Heat-bath dynamics of sequences of 4 letters with forbidden neighbours

Each site of an infinite chain holds one of a, b, c, d. There may be no string bd, cd, db, dc or dd. All allowed configurations have equal weight. At rate 1 each site is redrawn given all the others. Bound the generator's gap Δ in equilibrium.

All bounds are rounded outwards (lower ones down, upper ones up). The percentage width comes from the printed bounds, as does the percentage after “at least”, which is rounded down.

Minus the generator is H = Σhᵢ, with projectors hᵢ = 1 − (conditional average over site i). In each context, with a dot for that site, the odds of a:b:c:d are
1:1:1:1 in a·a
1:1:1:0 in a·b a·c b·a b·b b·c c·a c·b c·c
Elsewhere its value is forced.
The moves connect all fillings of 2 or more sites, so only constants are invariant.

Path coupling gives Δ ≥ κ if a one-site difference between two copies always heals faster, by κ, than it spreads. The same update rule extends to forbidden configurations, so the copies may pass through those. The difference heals at rate 1, and spreads at the total variation by which it shifts a neighbour's law. When the site beyond is a, b, c, d, that is:
difference | either side | worst total
a/b | 1/4, 0, 0, 0 | 1/2
a/c | 1/4, 0, 0, 0 | 1/2
a/d | 3/4, 2/3, 2/3, 0 | 3/2
b/c | 0, 0, 0, 0 | 0
b/d | 2/3, 2/3, 2/3, 0 | 4/3
c/d | 2/3, 2/3, 2/3, 0 | 4/3
So κ = 1 − 3/2 = −1/2, which fails.

H² is H plus anticommutators, and only nearby ones can be negative. They obey {hᵢ,hⱼ} ≥ −c(hᵢ + hⱼ), with c the largest canonical correlation below 1 between the two sites, given the rest. The leading cases, one for each nonzero value:
context | joint weights | c²
a··a | [[1,1,1,1], [1,1,1,0], [1,1,1,0], [1,0,0,0]] | 144x² − 49x + 4 = 0, x = (49 + √97)/288
a··b | [[1,1,1,0], [1,1,1,0], [1,1,1,0], [1,0,0,0]] | 1/6
So c ≤ 0.453: H² ≥ (1 − 2c)H gives Δ ≥ 0.094.

The transfer matrix on a, b, c, d is [[1,1,1,1], [1,1,1,0], [1,1,1,0], [1,0,0,0]]. From x(x³ − 3x² − x + 2) = 0 its top eigenvalue is 3.115, with eigenvector (1, 0.8969, 0.8969, 0.3210). Unrounded, these give P(aa) = 0.1184, P(ab) = 0.1062, P(ac) = 0.1062, P(ad) = 0.0380, P(ba) = 0.1062, P(bb) = 0.0952, P(bc) = 0.0952, P(ca) = 0.1062, P(cb) = 0.0952, P(cc) = 0.0952, P(da) = 0.0380.

Upper bounds. A test function Σₓe^(ikx)uₓ gives Δ ≤ f/S, its Dirichlet form over its variance, per site. Below, [w] is 1 where the string w occurs and 0 elsewhere. For u = [a] − [d] at k = π, f sums probability × rate × |change|² over one direction of each move that contributes: (d→a) 0.0380 × 1/4 × 4; (d→b) 0.0380 × 1/4 × 1; (d→c) 0.0380 × 1/4 × 1; a(b→a)a 0.0380 × 1/4 × 1; a(b→a)b 0.0341 × 1/3 × 1; a(b→a)c 0.0341 × 1/3 × 1; a(c→a)a 0.0380 × 1/4 × 1; a(c→a)b 0.0341 × 1/3 × 1; a(c→a)c 0.0341 × 1/3 × 1; b(b→a) 0.0952 × 1/3 × 1; b(c→a) 0.0952 × 1/3 × 1; c(b→a) 0.0952 × 1/3 × 1; c(c→a) 0.0952 × 1/3 × 1. S is the Fourier sum of the covariances at all distances, and both come from unrounded values. The best few distinct bounds from each length of string, with k the best multiple of π/2 or π/3 for each u:
u | mean | covariance at distance 0, 1, … | k | S | f | Δ ≤
[a] | 0.369 | 0.233, −0.0176, 0.0161 | π | 0.3063 | 0.2009 | 0.656
[d] | 0.0380 | 0.0366, −0.00144, 0.00247 | π | 0.0452 | 0.0285 | 0.631
[a] − [d] | 0.331 | 0.297, −0.0670, 0.0221 | π | 0.4906 | 0.2484 | 0.507
[b] − [d] | 0.259 | 0.268, 0.0283, 0.00686 | 0 | 0.342 | 0.248 | 0.726
[ad] | 0.0380 | 0.0366, −0.00144, 0.00247 | π | 0.0452 | 0.0285 | 0.631
[bb] | 0.0952 | 0.0862, 0.0215, 0.000746 | 0 | 0.132 | 0.168 | 1.28
Optimizing u on 2, 3, 4, 5 sites (7, 24, 73, 229 parameters, 0.3 s) gives Δ ≤ 0.455, 0.4342, 0.4337, 0.4336 at k = π.

Lower bounds. Let εₘ be the least nonzero level of m consecutive terms with the worst fixed boundary. Terms more than 1 apart commute, so their products are ≥ 0, and ‖h‖ ≤ 1. Squaring the block and adding its translates, as Knabe did, then gives Δ ≥ (mεₘ − 1)/(m − 1). Gosset and Mozgunov's weights j(m + 1 − j) on the terms give (35/32)(ε₅ − 1/7) at m = 5. A semidefinite program also finds a γ for which H² − γH splits into positive m-term pieces and positive distant products, so Δ ≥ γ.
m | largest matrix | εₘ ≥ | that boundary | Knabe | Gosset–Mozgunov | unknowns in the program | γ | seconds
2 | 11 | 0.5479 | a…a | 0.0958 | 0.0958 | 30 | 0.150 | 0.07
3 | 35 | 0.4615 | a…a | 0.192 | 0.224 | 403 | 0.405 | 0.2
4 | 108 | 0.4615 | a…d | 0.282 | 0.311 | 4263 | 0.4278 | 14
5 | 337 | 0.4474 | a…a | 0.309 | 0.333 | – | not run | 0.3

So 0.4278 ≤ Δ ≤ 0.4336, a width of 1.3% of the upper bound. The level ε₅ exceeds Δ by at least 3.1%.